⁸Be in the p3/2–p1/2 shell model with a contact force, spin 2

⁸Be is modelled as two protons and two neutrons outside an inert ⁴He core, in the finite basis of the orbits 0p3/2 and 0p1/2 at ε = 0 and 3 MeV. They interact only through the contact force −C b³ δ(r₁ − r₂), for oscillator orbitals of length b, with C = 70 MeV for pairs of isospin 0 and 50 MeV for isospin 1. Bound E, the lowest of the 17 levels with spin I = 2.

Bounds are rounded outwards (lower ones down, upper ones up). Gaps come from the printed numbers.

Diagonal elements of the interaction V, in MeV:
p3/2–p3/2, J = 0…3: −2.65, −2.22, −0.53, −2.22
p3/2–p1/2, J = 1, 2: −3.70, −2.22 (T = 0) and 0, −1.06 (T = 1)
p1/2–p1/2, J = 0, 1: −1.32, −1.85
Between J = 0 pairs in p3/2, p1/2, V ≈ [−2.65, −1.87; −1.87, −1.32].

Average over all determinants of protons (p3/2)², neutrons (p3/2)². Pair counts times means of the unrounded V, isospin 0 then 1, are 2.5·(−2.222) + 3.5·(−0.882) for p3/2–p3/2. With Σε = 0, this centroid, taken without regard to spin, is −8.64.

H is the sum over 6 pairs of V + (ε₁ + ε₂)/3, whose lowest eigenvalues, with their (J, T), are at least −4.943 (1, 0), −3.487 (0, 1), −2.223 (3, 0) and −1.223 (2, 0). So E ≥ 6·(−4.943) ≥ −29.66. By Yang's bound one pair state holds at most 4·10/(2·12) = 5/3 pairs, so filling the multiplets gives E ≥ 5·(−4.943) + 1·(−3.487) ≥ −28.21.

Minimizing ⟨H⟩ over two-body density matrices that obey necessary conditions gives a lower bound. Coupled to good angular momentum, the matrix has 15 entries, with ⟨I²⟩ = 6 (which fixes the spin only on average). D, Q and G require ⟨O†O⟩ ≥ 0 for O = aa, a†a† and a†a, and T1 and T2 require ⟨O†O + OO†⟩ ≥ 0 for a†a†a† and a†a†a, in blocks labelled by the rank and isospin of O. Where a row's optimum clearly violates a block not yet imposed, one is named.
conditions | blocks, largest size | E ≥ | gap | violated eigenvalue | time
D | 6, 3 | −24.45 | 144% | G(0, 1): −0.69 | 20 ms
DQ | 12, 3 | −24.45 | 144% | G(0, 1): −0.69 | 20 ms
DG | 14, 4 | −16.33 | 18% | T2(1/2, 1/2): −0.080 | 30 ms
DQG | 20, 4 | −16.33 | 18% | T2(1/2, 1/2): −0.080 | 30 ms
+T1 | 27, 5 | −15.98 | 13% | T2(1/2, 1/2): −0.050 | 40 ms
+T2 | 36, 17 | −15.61 | 7.4% | – | 70 ms
From above, diagonalization (29 states, 10 ms) gives −15.13. So −15.61 ≤ E ≤ −15.13 MeV, with the lower bound from the +T2 row, whose own certificate isn't printed. Gaps to that upper bound are shares of 6.49 MeV, the trial state's gain below the centroid.

In the trial state, the DQG certificate's squares make up its gap of 1.20 MeV (G 67%, D 33%). Of its 8 G blocks, these matter most. Listed, from unrounded values, are the lowest eigenvalue at the DQ optimum, the MeV lost if the block is dropped, its squares' value in the trial state, and the main transitions in its leading square.
block | eigenvalue | loss | value | transitions
(0, 1) | −0.69 | 3.1 | 0.002 | 64% p3/2→p3/2, 36% p1/2→p1/2
(1, 0) | −0.24 | 0.30 | 0.56 | 69% p1/2→p3/2, 19% p1/2→p1/2, 9% p3/2→p1/2
(1, 1) | −0.04 | 0.028 | 0.07 | 42% p3/2→p3/2, 34% p1/2→p3/2, 13% p1/2→p1/2
(2, 1) | −0.39 | 0.015 | 0.17 | 80% p1/2→p3/2, 18% p3/2→p3/2

The orbits' occupations (uncertified), and the number of pairs in the fullest J = 0 isotriplet:
optimum | p3/2 | p1/2 | pairs
DQ | 3.14 | 0.86 | <0.001
DQG | 3.26 | 0.74 | 0.70
+T1 | 3.32 | 0.68 | 0.81
+T2 | 3.42 | 0.58 | 1.03
diagonalization | 3.30 | 0.70 | 1.18

With ⟨H⟩ ≤ −15.13 added, the last rung proves that the lowest state has, on average, 3.05 to 3.75 nucleons in p3/2 and 0.25 to 0.95 in p1/2. So p3/2 holds at least 0.25 fewer than the 4 of simple filling.